Choosing moments to bound the energy of a C₉H₉ anion with one pentagon in the Hubbard model

The neutral parent is C₉H₉, with the SMILES [CH2]C1=CC(=C)C(C=C)=C1. Its nine carbons, numbered in that order, have one π orbital each, and the nine bonds are 1–2–3–4–5, 6–7–8, 2–9, 4–6 and 6–9. The Hamiltonian is H = −t Σ hᵢⱼ + U Σ nᵢ↑nᵢ↓, where hᵢⱼ = Σσ (c†ᵢσ cⱼσ + h.c.) hops along a bond. Here t = 1 and U = 8, so energies are in units of t.

E₀ is the lowest energy of this finite lattice model with 10 π electrons. Which of 10 families of constraints raise a lower bound on it most?

Bounds are rounded outwards (lower ones down, upper ones up), and in the table of candidates, shares between 1.5% and 2% are rounded down. Unless stated otherwise, gaps and percentages come from the printed numbers.

The Hückel levels are −2.300, −1.430, −1.146, −0.513, 0, 0.374, 1.065, 1.896 and 2.054, so 10 free electrons close a shell below a gap of 0.374, at a total of −10.78. With the interaction, the best determinant found, with Sᶻ = 1, gives E₀ ≤ 4.7371, and a Lanczos vector of spin 0 over 15,876 determinants gives E₀ ≤ 3.4068. Their difference, 1.3303, serves as the correlation energy.

A ground state makes the matrix ⟨A†B⟩ positive semidefinite for A, B in any list of operators, and has ⟨A†(Σnᵢ − 10)⟩ = 0, so the least ⟨H⟩ under these conditions is a lower bound. The first list has 1, cᵢσ, nᵢ, nᵢ↑nᵢ↓, cᵢ↑cᵢ↓, the spins Sᵢ and their adjoints. Averaging over spin rotations leaves 270 unknown moments, and the bound is −2.7781. No state has the optimal moments found. They make atom 7 empty, single and double with probabilities p₀ = 0.000, p₁ = 1.000 and p₂ = 0.000, for which Cauchy–Schwarz limits √(⟨h₆₇⟩² + ⟨h₇₈⟩²) to √(8p₁)(√p₀ + √p₂) = 0.00, yet they have √(0.873² + 1.783²) = 1.99.

At atom 2 the equations of motion are
  [c₂↑, H] = −c₁↑ − c₃↑ − c₉↑ + 8n₂↓c₂↑,
  [n₂↓c₂↑, H] = 8n₂↓c₂↑ − (n₂↓c₁↑ − S⁻₂c₁↓ + c†₁↓c₂↑c₂↓) − (n₂↓c₃↑ − S⁻₂c₃↓ + c†₃↓c₂↑c₂↓) − (n₂↓c₉↑ − S⁻₂c₉↓ + c†₉↓c₂↑c₂↓).
They suggest some of these 10 candidates, each taken together with adjoints, spin-rotated images and i ↔ j:
- Hubbard operators: nᵢ↓cᵢ↑ on the 9 atoms
- bond hops: c†ᵢσ cⱼσ′ on the 9 bonds
- bond pairs: cᵢσ cⱼσ′ on the 9 bonds
- spin-dressed electrons: Sᶻᵢcⱼ↑ + S⁻ᵢcⱼ↓ on the 9 bonds
- pair-dressed holes: c†ⱼ↓cᵢ↑cᵢ↓ on the 9 bonds
- electron triples: cᵢ↑cᵢ↓cⱼ↑ on the 9 bonds
- distant pair dressings: c†ₖ↓cᵢ↑cᵢ↓ on the 12 pairs i, k two bonds apart
- distant pairs: cᵢσ cₖσ′ on the 12 pairs i, k two bonds apart
- three-site density matrices: ρ ⪰ 0 on the 12 connected triples
- stationarity conditions: ⟨[H, A†B]⟩ = 0, true of any eigenstate, for A and B of the form cᵢ↑ or nᵢ↓cᵢ↑

Each round tries every candidate left. The table gives the share of the remaining gap that it closes, and the best is kept. A row ends when its family is kept. We stop after six rounds. Figures for sets whose bounds aren't printed use unrounded values.

candidate | round 1 | round 2 | round 3 | round 4 | round 5 | round 6
Hubbard operators | 78% | 47%
bond hops | 69% | 40% | 7% | 0.4% | 0.5% | 1%
bond pairs | 47% | 30% | 9% | 2% | 1% | 1.5%
spin-dressed electrons | 0% | 46% | 44%
pair-dressed holes | 50% | 11% | 9% | 7%
electron triples | 0% | 17% | 6% | 2% | 3% | 3%
distant pair dressings | 1% | 0.1% | 2% | 3% | 4% | 4%
distant pairs | 0% | 3% | 0% | 0% | 0% | 0%
three-site density matrices | 82%
stationarity conditions | 0% | 10% | 11% | 7% | 6%

round | added | moments | largest block | seconds for the kept set | E₀ ≥ | gap/correlation energy
1 | three-site density matrices | 1149 | 18 | 2.5 | 2.3130 | 82%
2 | Hubbard operators | 1194 | 18 | 3.1 | 2.8302 | 43%
3 | spin-dressed electrons | 1446 | 36 | 4.9 | 3.0821 | 24%
4 | pair-dressed holes | 1890 | 54 | 7.7 | 3.1058 | 23%
5 | stationarity conditions | 1966 | 54 | 12 | 3.1253 | 21%
6 | distant pair dressings | 2980 | 78 | 30 | 3.1365 | 20%

The spin-dressed electrons work together with the three-site density matrices: they raise the bound by under 0.001 in round 1, but by 0.506 in round 2. Once the three-site density matrices are in, the gain from Hubbard operators falls from 4.837 to 0.5172. Leaving one family out of the final set multiplies its gap by 1.81 (three-site density matrices), 1.70 (Hubbard operators), 1.75 (spin-dressed electrons), 1.09 (pair-dressed holes), 1.07 (stationarity conditions) and 1.04 (distant pair dressings).

Here are some uncertified moments of the optima found, beside the trial state's.

moment | round 1 | round 2 | round 6 | trial state
⟨n₁⟩ | 1.095 | 1.058 | 1.049 | 1.055
⟨n₂⟩ | 1.107 | 1.159 | 1.161 | 1.175
⟨n₃⟩ | 1.137 | 1.142 | 1.160 | 1.180
⟨n₄⟩ | 1.118 | 1.158 | 1.170 | 1.181
⟨n₅⟩ | 1.100 | 1.055 | 1.051 | 1.056
⟨n₆⟩ | 1.126 | 1.175 | 1.181 | 1.162
⟨n₇⟩ | 1.111 | 1.075 | 1.056 | 1.041
⟨n₁↑n₁↓⟩ | 0.110 | 0.072 | 0.062 | 0.065
⟨n₂↑n₂↓⟩ | 0.168 | 0.204 | 0.201 | 0.213
⟨n₃↑n₃↓⟩ | 0.176 | 0.169 | 0.186 | 0.209
⟨n₄↑n₄↓⟩ | 0.179 | 0.201 | 0.208 | 0.219
⟨n₅↑n₅↓⟩ | 0.115 | 0.069 | 0.063 | 0.066
⟨n₆↑n₆↓⟩ | 0.186 | 0.219 | 0.217 | 0.200
⟨n₇↑n₇↓⟩ | 0.148 | 0.110 | 0.089 | 0.075
⟨h₁₂⟩ | 0.849 | 0.748 | 0.644 | 0.557
⟨h₂₃⟩ | 0.983 | 0.849 | 0.820 | 0.841
⟨h₂₉⟩ | 0.982 | 0.822 | 0.798 | 0.777
⟨h₃₄⟩ | 0.983 | 0.841 | 0.838 | 0.884
⟨h₄₅⟩ | 0.854 | 0.738 | 0.658 | 0.558
⟨h₄₆⟩ | 1.052 | 0.866 | 0.774 | 0.746
⟨h₆₇⟩ | 0.932 | 0.745 | 0.609 | 0.501
⟨S₁·S₂⟩ | −0.369 | −0.363 | −0.282 | −0.176
⟨S₂·S₃⟩ | −0.341 | −0.273 | −0.243 | −0.249
⟨S₂·S₉⟩ | −0.339 | −0.242 | −0.232 | −0.239
⟨S₃·S₄⟩ | −0.332 | −0.275 | −0.256 | −0.283
⟨S₄·S₅⟩ | −0.367 | −0.369 | −0.291 | −0.174
⟨S₄·S₆⟩ | −0.325 | −0.209 | −0.173 | −0.176

With the multipliers checked in interval arithmetic, the families kept give 3.1365 ≤ E₀ ≤ 3.4068. For other values of U, here is the bracket with the first list and Hubbard operators, and the share of it that one more family closes.

U | 1 | 2 | 4 | 16
E₀ ≤ | −8.158 | −5.908 | −2.223 | 12.505
E₀ ≥ | −8.366 | −6.427 | −3.191 | 10.988
bond hops | 1% | 3% | 4% | 2%
bond pairs | 0% | 0% | 0% | 0%
spin-dressed electrons | 56% | 55% | 54% | 55%
pair-dressed holes | 13% | 8% | 7% | 3%
electron triples | 0% | 0% | 0% | 0%
distant pair dressings | 16% | 9% | 5% | 3%
distant pairs | 0% | 0% | 0% | 0%
three-site density matrices | 30% | 35% | 43% | 74%
stationarity conditions | 1% | 0.4% | 1% | 1%